How heavy must a charge −0.4 be to bind to a one-electron ion of nuclear charge 0.6?

In atomic units and in the continuum, two distinguishable particles around a fixed centre 3 have H = p₁²/2 + p₂²/(2m) − 0.6/r₁₃ − 0.24/r₂₃ + 0.4/r₁₂. Bound m*, the infimum of the masses m for which H has a level below its continuum.

Final and intermediate bounds are rounded outwards (lower ones down, upper ones up), with their coefficients rounded in the safe direction. Gaps come from the printed bounds.

1. Projection. For m ≤ 75/16 the threshold is −0.18, and states with particle 1 outside e^(−0.6r) have at least −0.045 − 0.0288m ≥ −0.18. With P the projector on that orbital, 1/r₁₂ ≥ P/√(r² + 2.89²), where r = r₂₃, by Cauchy–Schwarz and ⟨r₁₃²⟩ = 25/3 ≤ 2.89². So nothing binds unless particle 2 binds in −W, with rW = 0.4(0.6 − u/√(1 + u²)) and u = r/2.89. W is positive only for u < 3/4.

2. Hardy. Nothing binds if r²W ≤ 1/(8m). The slope of u²/√(1 + u²) is u(u² + 2)/(1 + u²)^(3/2), which rises until u = √2 and then stays above 1. The maximum of 0.6u − u²/√(1 + u²) lies at or below u = 0.34, since 0.34·2.1156/1.1156^(3/2) ≥ 0.6. There it equals u²/(1 + u²)^(3/2), which increases up to √2. So it's at most 0.34²/1.1156^(3/2) ≤ 0.0982, and m* ≥ 1/(8·0.4·2.89·0.0982) ≥ 1.101.

3. Bargmann. Binding needs 2m∫rW₊dr > 1. The integral is 0.4·2.89·[0.6u − √(1 + u²)] between 0 and 3/4, or 0.2312, so m* ≥ 1/(2·0.2312) = 625/289 ≥ 2.162.

4. Glaser, Grosse, Martin and Thirring. Binding needs 6m²∫r³W₊²dr ≥ 1. Here ∫u(0.6 − u/√(1 + u²))₊²du = 0.68·(3/4)² − 0.6·((3/4)·(5/4) − ln(2)) − ln(5/4) ≤ 0.0128, so m* ≥ 1/(0.4·2.89·√(6·0.0128)) ≥ 3.121.

5. Binding at m = 5.3. The two atoms now lie at −0.18 and −0.15264, and E is the bottom of H's spectrum. Any state's mean energy bounds E from above. Put r₁₂ = x + y, r₁₃ = x + z, r₂₃ = y + z, with volume r₁₂r₁₃r₂₃ dx dy dz. For the weight exp(−αx − βy − γz), let Π = αβγ. In units of 1/Π³, the overlap (the integral of 1) is 2(α + β + γ)(αβ + αγ + βγ) − 4Π, and the integral of 1/r₁₂ is 2α²β² + (α + β + γ)Π. By parts, ψ = e^(−F) has ⟨p²⟩ = ⟨∇²F⟩/2. Between two exponentials with exponents a, b and a′, b′ at a particle, its p² gives (a + b)(a′ + b′) − (ab′ + a′b)(1 − cos θ), with θ the angle there, and the integral of 1 − cos θ₁ is 4α²(β + γ). Take ψ = φ + χ/3, with φ = exp(r₁₂ − 3r₁₃ − 11r₂₃) and χ = exp(2r₁₂ − 7r₁₃ − 7r₂₃).
φ² has (α, β, γ) = (4, 20, 28), Π = 2240 and overlap 2·52·752 − 4·2240 = 69248. 1/r₁₂ gives 2·80² + 116480 = 129280, 1/r₁₃ gives 2·112² + 116480 = 141568 and 1/r₂₃ gives 2·560² + 116480 = 743680.
Then p₁² gives −129280 + 3·141568 = 295424 and p₂² gives −129280 + 11·743680 = 8051200. The kinetic energy is (1/2)·295424 + (5/53)·8051200 = 48084736/53 and the net attraction is −0.4·129280 + 0.6·141568 + 0.24·743680 = 211712.
φχ has (α, β, γ) = (7, 15, 28), Π = 2940 and overlap 2·50·721 − 4·2940 = 60340. 1/r₁₂ gives 2·105² + 147000 = 169050, 1/r₁₃ gives 2·196² + 147000 = 223832 and 1/r₂₃ gives 2·420² + 147000 = 499800. The three 1 − cos θ give 8428, 31500 and 68992.
Then p₁² gives 10·60340 + 13·8428 = 712964 and p₂² gives 50·60340 + 29·31500 = 3930500. The kinetic energy is (1/2)·712964 + (5/53)·3930500 = 38546046/53 and the net attraction is −0.4·169050 + 0.6·223832 + 0.24·499800 = 186631.2.
χ² has (α, β, γ) = (10, 10, 28), Π = 2800 and overlap 2·48·660 − 4·2800 = 52160. 1/r₁₂ gives 2·100² + 134400 = 154400, 1/r₁₃ gives 2·280² + 134400 = 291200 and 1/r₂₃ gives 2·280² + 134400 = 291200.
Then p₁² gives −2·154400 + 7·291200 = 1729600 and p₂² gives −2·154400 + 7·291200 = 1729600. The kinetic energy is (1/2)·1729600 + (5/53)·1729600 = 54482400/53 and the net attraction is −0.4·154400 + 0.6·291200 + 0.24·291200 = 182848.
Relative to φ², the other two have the weights (2/3)·(16/21)³ ≈ 0.2948566 and (1/9)·(4/5)³ = 64/1125. The sums are about 90006.97 for the norm, 1180184 for the kinetic energy and 277143.5 for the attraction.
Multiplying the exponents by λ gives ⟨H⟩ ≤ 13.1122λ² − 3.07913λ. At λ ≈ 0.1174, E ≤ −3.07913²/(4·13.1122) ≤ −0.18076. That is below −0.18.

Result: 3.121 ≤ m* ≤ 5.3. Relative to the mass at which the two atoms are degenerate, 25/4, the gaps are 67.2% (Hardy), 50.2% (Bargmann) and 34.9% (squared potential).

Second case. Two distinguishable particles around a fixed centre 3 have H = p₁²/2 + p₂²/(2m) − 0.6/r₁₃ − 0.3/r₂₃ + 1/(2r₁₂).

1. Projection. For m ≤ 3 the threshold is −0.18, and states with particle 1 outside e^(−0.6r) have at least −0.045 − 0.045m ≥ −0.18. With P the projector on that orbital, 1/r₁₂ ≥ P/√(r² + 2.89²), where r = r₂₃, by Cauchy–Schwarz and ⟨r₁₃²⟩ = 25/3 ≤ 2.89². So nothing binds unless particle 2 binds in −W, with rW = (1/2)(0.6 − u/√(1 + u²)) and u = r/2.89. W is positive only for u < 3/4.

2. Hardy. Nothing binds if r²W ≤ 1/(8m). The maximum of 0.6u − u²/√(1 + u²) lies at or below u = 0.34, since 0.34·2.1156/1.1156^(3/2) ≥ 0.6. There it equals u²/(1 + u²)^(3/2), which increases up to √2. So it's at most 0.34²/1.1156^(3/2) ≤ 0.0982, and m* ≥ 1/(8·(1/2)·2.89·0.0982) ≥ 0.880.

3. Bargmann. Binding needs 2m∫rW₊dr > 1. The integral is (1/2)·2.89·[0.6u − √(1 + u²)] between 0 and 3/4, or 0.289, so m* ≥ 1/(2·0.289) = 500/289 ≥ 1.730.

4. Glaser, Grosse, Martin and Thirring. Binding needs 6m²∫r³W₊²dr ≥ 1. Here ∫u(0.6 − u/√(1 + u²))₊²du = 0.68·(3/4)² − 0.6·((3/4)·(5/4) − ln(2)) − ln(5/4) ≤ 0.0128, so m* ≥ 1/((1/2)·2.89·√(6·0.0128)) ≥ 2.497.

5. Binding at m = 4. The two atoms now lie at −0.18 and −0.18, and E is the bottom of H's spectrum. Take ψ = φ + 0.8χ, with φ = exp(−r₁₃ − 9r₂₃) and χ = exp(3r₁₂ − 6r₁₃ − 8r₂₃).
φ² has (α, β, γ) = (2, 18, 20), Π = 720 and overlap 2·40·436 − 4·720 = 32000. 1/r₁₂ gives 2·36² + 28800 = 31392, 1/r₁₃ gives 2·40² + 28800 = 32000 and 1/r₂₃ gives 2·360² + 28800 = 288000.
Then p₁² gives 32000 and p₂² gives 9·288000 = 2592000. The kinetic energy is (1/2)·32000 + (1/8)·2592000 = 340000 and the net attraction is −(1/2)·31392 + 0.6·32000 + 0.3·288000 = 89904.
φχ has (α, β, γ) = (4, 14, 24), Π = 1344 and overlap 2·42·488 − 4·1344 = 35616. 1/r₁₂ gives 2·56² + 56448 = 62720, 1/r₁₃ gives 2·96² + 56448 = 74880 and 1/r₂₃ gives 2·336² + 56448 = 282240. The three 1 − cos θ give 2432, 21952 and 41472.
Then p₁² gives 3·35616 + 3·2432 = 114144 and p₂² gives 45·35616 + 27·21952 = 2195424. The kinetic energy is (1/2)·114144 + (1/8)·2195424 = 331500 and the net attraction is −(1/2)·62720 + 0.6·74880 + 0.3·282240 = 98240.
χ² has (α, β, γ) = (6, 10, 28), Π = 1680 and overlap 2·44·508 − 4·1680 = 37984. 1/r₁₂ gives 2·60² + 73920 = 81120, 1/r₁₃ gives 2·168² + 73920 = 130368 and 1/r₂₃ gives 2·280² + 73920 = 230720.
Then p₁² gives −3·81120 + 6·130368 = 538848 and p₂² gives −3·81120 + 8·230720 = 1602400. The kinetic energy is (1/2)·538848 + (1/8)·1602400 = 469724 and the net attraction is −(1/2)·81120 + 0.6·130368 + 0.3·230720 = 106876.8.
Relative to φ², the other two have the weights 1.6·(15/28)³ ≈ 0.24599125 and 0.64·(3/7)³ ≈ 0.050379009. The sums are about 42674.821 for the norm, 445210.33 for the kinetic energy and 119454.53 for the attraction.
Multiplying the exponents by λ gives ⟨H⟩ ≤ 10.4327λ² − 2.79918λ. At λ ≈ 0.1342, E ≤ −2.79918²/(4·10.4327) ≤ −0.18776. That is below −0.18.

Result: 2.497 ≤ m* ≤ 4. Relative to the mass at which the two atoms are degenerate, 4, the gaps are 78.0% (Hardy), 56.75% (Bargmann) and 37.6% (squared potential).